Delsarte–Yudin and Cohn–Woo three-point bounds for 68 particles on the sphere S⁶ with the Riesz repulsion 1/r^(3/2)

N = 68 classical particles lie on the unit sphere in ℝ⁷, and r is the chord between two. The energy E sums 1/r^(3/2) over all 2278 pairs, and E₀ is its minimum.

Bounds are rounded outwards (lower ones down, upper ones up). The percentages that pairs and triples leave or close come from the printed bounds.

With t = x·y = 1 − r²/2, a pair has f(t) = 1/(2 − 2t)^(3/4). The zonal polynomials of S⁶ are P₁ = t, P₂ = (7t² − 1)/6, P₃ = (3t³ − t)/2, P₄ = (33t⁴ − 18t² + 1)/16, P₅ = (143t⁵ − 110t³ + 15t)/48, P₆ = (143t⁶ − 143t⁴ + 33t² − 1)/32, … By the addition theorem, each structure factor S_k = 1 + (1/34) Σ_pairs P_k(t) is a sum of squares. For h = Σ c_k P_k,
E = 2312 c₀ − 34 h(1) + Σ_pairs (f − h) + 34 Σ_(k≥1) c_k S_k,
so E₀ ≥ 2312 c₀ − 34 h(1) if h ≤ f and c₁, c₂, … ≥ 0.

Where should h touch f? The uniform moments are ⟨t^j⟩ = 0, 1/7, 0, 1/21, 0, 5/231, … If S₁ to S_m vanished, a particle's 67 partners would have Σ t^j = 68⟨t^j⟩ − 1 = −1, 61/7, −1, 47/21, −1, 109/231, … up to j = m. Rule m, the Gauss or Radau quadrature for these sums, puts w partners at each root t of a polynomial. As f's derivatives are nonnegative, its Hermite interpolant there is an h ≤ f. Each has c_k ≥ 0, and proves E₀ ≥ 34 Σ w f. The last column is the rule's own 1 + Σ w P_(m+1)(t), which no real configuration can make negative. All entries are calculated from the unrounded t and w.
m | polynomial | t (w) | f(t) | lower bound | S_(m+1)
1 | 67t + 1 | −0.015 (67) | 0.5880 | 1339 | −10
2 | (t + 1)(77t − 9) | −1 (7.91), 0.117 (59.09) | 0.3536, 0.6527 | 1406.4 | −10
3 | 70t² + 7t − 9 | −0.412 (30.25), 0.312 (36.75) | 0.4590, 0.7871 | 1455.6 | −2.1
4 | (t + 1)(81t² − 4t − 9) | −1 (1.41), −0.310 (34.61), 0.359 (30.98) | 0.3536, 0.4857, 0.8300 | 1462.75 | −0.95
5 | 99t³ + 63t² − 19t − 7 | −0.766 (4.48), −0.246 (33.89), 0.376 (28.63) | 0.3881, 0.5043, 0.8465 | 1464.27 | 2.3
At m = 6, the rule has a root outside (−1, 1). Rule 5 has S₇ = 2.3, S₈ = −0.21, S₉ = 0.44, S₁₀ = 1.5, S₁₁ = 1.1. Imposing S_k ≥ 0 up to k = 20 gives 1464.29.

For an explicit h of degree 5, round the nodes to −0.8, −0.8, −0.2, −0.2, 0.4, 0.4 (doubled where h is tangent). Calculated unrounded and shown to 5 decimals, f's divided differences are
order 0: 0.38262, 0.38262, 0.51861, 0.51861, 0.8722, 0.8722
order 1: 0.15943, 0.22664, 0.32413, 0.58931, 1.09024
order 2: 0.11203, 0.16248, 0.44196, 0.83489
order 3: 0.08409, 0.2329, 0.65489
order 4: 0.12401, 0.35166
order 5: 0.18971
h = 0.38262 + 0.15943(t + 0.8) + 0.11203(t + 0.8)² + 0.08409(t + 0.8)²(t + 0.2) + 0.12401(t + 0.8)²(t + 0.2)² + 0.18971(t + 0.8)²(t + 0.2)²(t − 0.4)
= 0.59386 + 0.43965t + 0.38762t² + 0.43075t³ + 0.42754t⁴ + 0.18971t⁵
= 0.66959 + 0.61198 P₁ + 0.53213 P₂ + 0.38445 P₃ + 0.20729 P₄ + 0.06368 P₅.
Here f − h = (t + 0.8)²(t + 0.2)²(t − 0.4)² f⁽⁶⁾(ξ)/720 ≥ 0, h(1) = 2.4691 and E₀ ≥ 1464.1.

Could real particles follow rule 5? Call its shells A, B, C. The polynomials ℓ_a = Σ ℓ_ak P_k that are 1 on shell a and 0 on the others are 0.0851 − 0.2186 P₁ + 1.4411 P₂, 0.4483 − 1.2078 P₁ − 2.6492 P₂, 0.4667 + 1.4264 P₁ + 1.2081 P₂. Sums of their products would be uniform averages, so a pair in shell c, at t, would carry 68 Σ ℓ_ak ℓ_bk P_k(t)/n_k − ℓ_a(1)δ_bc − ℓ_b(1)δ_ac triangles with the other sides a and b, where n_k = 1, 7, 27 counts harmonics. The table uses the unrounded t and ℓ, and takes each triangle on one of its sides.
ab on c | Gram determinant | count
AA on A | −1.662 | 0.234
AB on A | −0.524 | −0.951
AC on A | 0.125 | 4.194
BB on A | 0.2 | 11.971
BC on A | 0.353 | 22.87
CC on A | −0.086 | 1.567
BB on B | 0.789 | 15.299
BC on B | 0.784 | 16.01
CC on B | 0.588 | 9.6
CC on C | 0.683 | 16.023
The count is negative for AB on A. The count is positive, although a negative determinant forbids the triangle, for AA on A and CC on A.

For three distinct particles x, y, z let u = x·y, v = x·z, p = y·z − uv and q = (1 − u²)(1 − v²). The zonal polynomials of the azimuths about x become Q₀ = 1, Q₁ = p, Q₂ = (6p² − q)/5, Q₃ = (8p³ − 3pq)/5, Q₄ = (80p⁴ − 48p²q + 3q²)/35, Q₅ = (24p⁵ − 20p³q + 3pq²)/7, … Averaged over triples, M_k[i, j] = 66⟨u^i v^j Q_k⟩ + ⟨u^(i+j) (1 − u²)^k⟩ is positive semidefinite, by the same addition theorem, and the Gram determinant requires q ≥ p². A semidefinite program adds this up to total degree D, and interval arithmetic verifies its bound.
D | moments | nearest shells t (w) with w > 0.06, uncertified | lower bound | seconds
10 | 66 | −1 (0.3), −0.8 (1.9), −0.54 (6.1), −0.21 (30.5), 0.38 (28.1) | 1464.54 | 0.8
12 | 101 | …, −0.91 (1.2), −0.52 (8.7), −0.21 (28.1), 0.19 (2.7), 0.39 (26.1) | 1464.760 | 1.8
14 | 146 | …, −0.55 (5.3), −0.36 (12.2), −0.14 (20.6), 0.3 (5), 0.4 (22.6) | 1464.851 | 8.9
16 | 203 | …, −0.46 (9.4), −0.24 (18.1), −0.05 (10.2), 0.37 (22.8), 0.45 (4) | 1465.015 | 39

The best of 1000 numerical descents has, numerically, 34 kinds of site, with t from −1 to 0.512. Its verified energy gives 1465.015 ≤ E₀ ≤ 1465.647. Random positions average 1554.91, so the correlation energy (the amount that the upper bound saves) is 89.26. Pairs alone leave 1.5% of the correlation energy. Triples close 18.4% of that at D = 10, 34.6% at D = 12, 41.3% at D = 14 and 53.4% at D = 16, leaving 0.71%.

At D = 12 the gain over pairs (uncertified) falls to 79% without M₀, 39% without M₁, 48% without M₂ and 74% without M₃. It stays above 95% without any one of q ≥ p², M₄ and M₅. These tests don't cover the other constraints. At D = 16, S₁ to S₉ are 0, 0.00043, 0, 0.0012, 0.11, 2.6, 1.2, 0.86, 0.26 in the relaxed optimum (where 0 means under 10⁻⁴) and 0, 0.00022, 0, 0.0060, 0, 3.3, 0, 1.6, 0 in the trial. On the trial, the certificate's slack comes from penalized triangles (56%), M₄ (20%), M₃ (14%) and smaller terms (10%). No pair's slack can exceed the gap, so interval bounds on it show that a ground state has every r ≥ 0.33.